A one-dimensional cluster A₃BC with contact forces

The real line holds three bosons A of mass 1, one particle B of mass 1 and one particle C of mass 2. H = Σpᵢ²/2mᵢ + Σgᵢⱼδ(xᵢ − xⱼ) over ten pairs (ħ = 1), where g(AA) = −3, g(AB) = −1, g(AC) = −2 and g(BC) = 1. Is A₃BC stable, and where is the bottom E of its spectrum?

Decimal bounds, including those on the margin of stability, are rounded outwards (lower ones down, upper ones up). Percentages come from the printed bounds.

A pair of reduced mass μ has the cusp exp(−κ|x|), with κ = −μg: κ(AA) = 3 × 1/2 = 3/2, κ(AB) = 1 × 1/2 = 1/2, κ(AC) = 2 × 2/3 = 4/3 and κ(BC) = −1 × 2/3 = −2/3. So A₂ is bound at −½ × 3/2 × 3 = −9/4, AB is bound at −½ × 1/2 × 1 = −1/4 and AC is bound at −½ × 4/3 × 2 = −4/3.

Hall–Post: the internal kinetic energy is the sum of the pairs' relative ones with weights (mᵢ + mⱼ)/6, and each weight divides that pair's energy. Dropping the BC repulsion leaves E ≥ −3 × (9/4)/(1/3) − 3 × (1/4)/(1/3) − 3 × (4/3)/(1/2) = −61/2 = −30.5000.

Barta: E is at least the least Hψ/ψ of any positive ψ. The product ψ of the ten cusps cancels every δ, and decays in each gap at the rate a = Σκ of the pairs spanning it. With vᵢ = −∂ᵢ ln ψ/mᵢ, the ten orderings up to reflection have
ordering | a | v | Hψ/ψ = −Σ½mv² | probability
AAABC | 29/6, 20/3, 11/2, 10/3 | −29/6, −11/6, 7/6, 13/6, 5/3 | −115/6 | 0.0349
AAACB | 29/6, 20/3, 11/2, 5/6 | −29/6, −11/6, 7/6, 7/3, 5/6 | −119/6 | 0.1397
AABAC | 29/6, 20/3, 11/2, 10/3 | −29/6, −11/6, 7/6, 13/6, 5/3 | −115/6 | 0.0349
AABCA | 29/6, 20/3, 11/2, 29/6 | −29/6, −11/6, 7/6, 1/3, 29/6 | −155/6 | 0.0241
AACAB | 29/6, 20/3, 14/3, 5/6 | −29/6, −11/6, 1, 23/6, 5/6 | −397/18 | 0.1647
AACBA | 29/6, 20/3, 14/3, 29/6 | −29/6, −11/6, 1, −1/6, 29/6 | −469/18 | 0.0284
ABAAC | 29/6, 14/3, 11/2, 10/3 | −29/6, 1/6, −5/6, 13/6, 5/3 | −103/6 | 0.0499
ABACA | 29/6, 14/3, 11/2, 29/6 | −29/6, 1/6, −5/6, 1/3, 29/6 | −143/6 | 0.0344
ACAAB | 29/6, 11/2, 14/3, 5/6 | −29/6, −1/3, 5/6, 23/6, 5/6 | −119/6 | 0.1996
BAAAC | 5/6, 14/3, 11/2, 10/3 | −5/6, −23/6, −5/6, 13/6, 5/3 | −79/6 | 0.2894
The least value, in AACBA, proves E ≥ −469/18 ≥ −26.0556. The probabilities go as 1/Πa, and averaging with their unrounded values gives E ≤ −161711/8718 ≤ −18.5490.

The v need not be a gradient. Squaring ∂ᵢ + mᵢvᵢ proves E ≥ −max Σ½mv² whenever the separation speeds of two neighbours, before and after their exchange, add up to at least −2g: 6 for AA, 2 for AB, 4 for AC and −2 for BC. The optimum rounds to this, with v reversed and negated in mirror images.
ordering | v | Σ½mv²
AAABC | −4.84, −1.84, 1.16, 2.34, 1.6 | 19.3762
AAACB | −4.81, −1.81, 1.19, 2.23, 0.97 | 19.3575
AABAC | −4.81, −1.81, 0.78, 1.6, 2.13 | 19.3272
AABCA | −4.45, −1.45, 1.24, 0.4, 3.87 | 19.36975
AACAB | −4.58, −1.58, 0.59, 3.55, 1.41 | 19.3798
AACBA | −4.38, −1.38, 0.98, −0.18, 3.96 | 19.3618
ABAAC | −4.76, −0.59, −1.18, 1.82, 2.35 | 19.37775
ABACA | −4.4, −0.24, −0.93, 0.71, 4.18 | 19.38155
ACAAB | −4.31, −1, 0.83, 3.83, 1.67 | 19.3614
BAAAC | −1.92, −4.09, −1.09, 1.91, 2.6 | 19.38535
In AACAB, for instance, AA has 2 × 3 = 6, AC has 2.17 + 1.83 = 4 with ACAAB, CA has 2.96 + 1.04 = 4 with AAACB and AB has −2.14 + 4.14 = 2 with AACBA. Hence E ≥ −19.38535.

For an upper bound, let the rate in a gap depend freely on the two groups that it separates: a = 4.6 for A–A₂BC, 1.4 for B–A₃C, 4.3 for C–A₃B, 6.5 for A₂–ABC, 5.1 for AB–A₂C, 6.1 for AC–A₂B and 5.7 for BC–A₃.
ordering | probability | v | Σ½mv² | contacts Σga
AAABC | 0.0494 | −4.6, −1.9, 0.8, 1.4, 2.15 | 18.31 | −13.8 − 19.5 − 5.7 + 4.3 = −34.7
AAACB | 0.1518 | −4.6, −1.9, 0.8, 2.15, 1.4 | 18.31 | −13.8 − 19.5 − 11.4 + 1.4 = −43.3
AABAC | 0.0462 | −4.6, −1.9, 0.4, 1.8, 2.15 | 18.71 | −13.8 − 6.5 − 6.1 − 8.6 = −35
AABCA | 0.0432 | −4.6, −1.9, 0.4, 0.75, 4.6 | 23.61 | −13.8 − 6.5 + 6.1 − 9.2 = −23.4
AACAB | 0.1697 | −4.6, −1.9, 0.7, 3.7, 1.4 | 20.70 | −13.8 − 13 − 10.2 − 1.4 = −38.4
AACBA | 0.0516 | −4.6, −1.9, 0.7, 0.5, 4.6 | 23.58 | −13.8 − 13 + 5.1 − 4.6 = −26.3
ABAAC | 0.0589 | −4.6, −0.5, −1, 1.8, 2.15 | 17.45 | −4.6 − 5.1 − 18.3 − 8.6 = −36.6
ABACA | 0.0550 | −4.6, −0.5, −1, 0.75, 4.6 | 22.35 | −4.6 − 5.1 − 12.2 − 9.2 = −31.1
ACAAB | 0.1808 | −4.6, −0.75, 1, 3.7, 1.4 | 19.47 | −9.2 − 12.2 − 15.3 − 1.4 = −38.1
BAAAC | 0.1934 | −1.4, −3.7, −1, 1.8, 2.15 | 14.57 | −1.4 − 15.3 − 18.3 − 8.6 = −43.6
The unrounded entries give E ≤ −19.0843, and sums of 3, 8 and 24 such functions, with identical particles told apart and then symmetrized, give −19.1594, −19.1859 and −19.2014 (3.3 s).

Against E ≤ −19.2014, relative gaps are 59% for Hall–Post, 36% for Barta and 0.87% for the unrounded v, whose bound is −19.3694 (30 ms). Dropping the BC repulsion lowers that to −20.372. Uncertified, the optimum's multipliers (and the trial state) give probability 0.175 (0.180) to ACAAB, 0.179 (0.177) to AACAB and 0.145 (0.172) to BAAAC, the trial state's three likeliest orderings, while ⟨δ⟩ is 2.42 (2.40) for AA, 1.14 (1.10) for AB, 2.39 (2.40) for AC and 0.80 (0.88) for BC.

The same bound on the fragments gives thresholds of at least −17.9399 for B + A₃C, at least −11.1600 for C + A₃B, −9 for BC + A₃, at least −7.1038 for A + A₂BC, at least −6.8152 for AB + A₂C, at least −4.5532 for AC + A₂B and at least −3.7197 for A₂ + ABC. So A₃BC is stable, by at least 1.2615, or about 6.6% of |E|.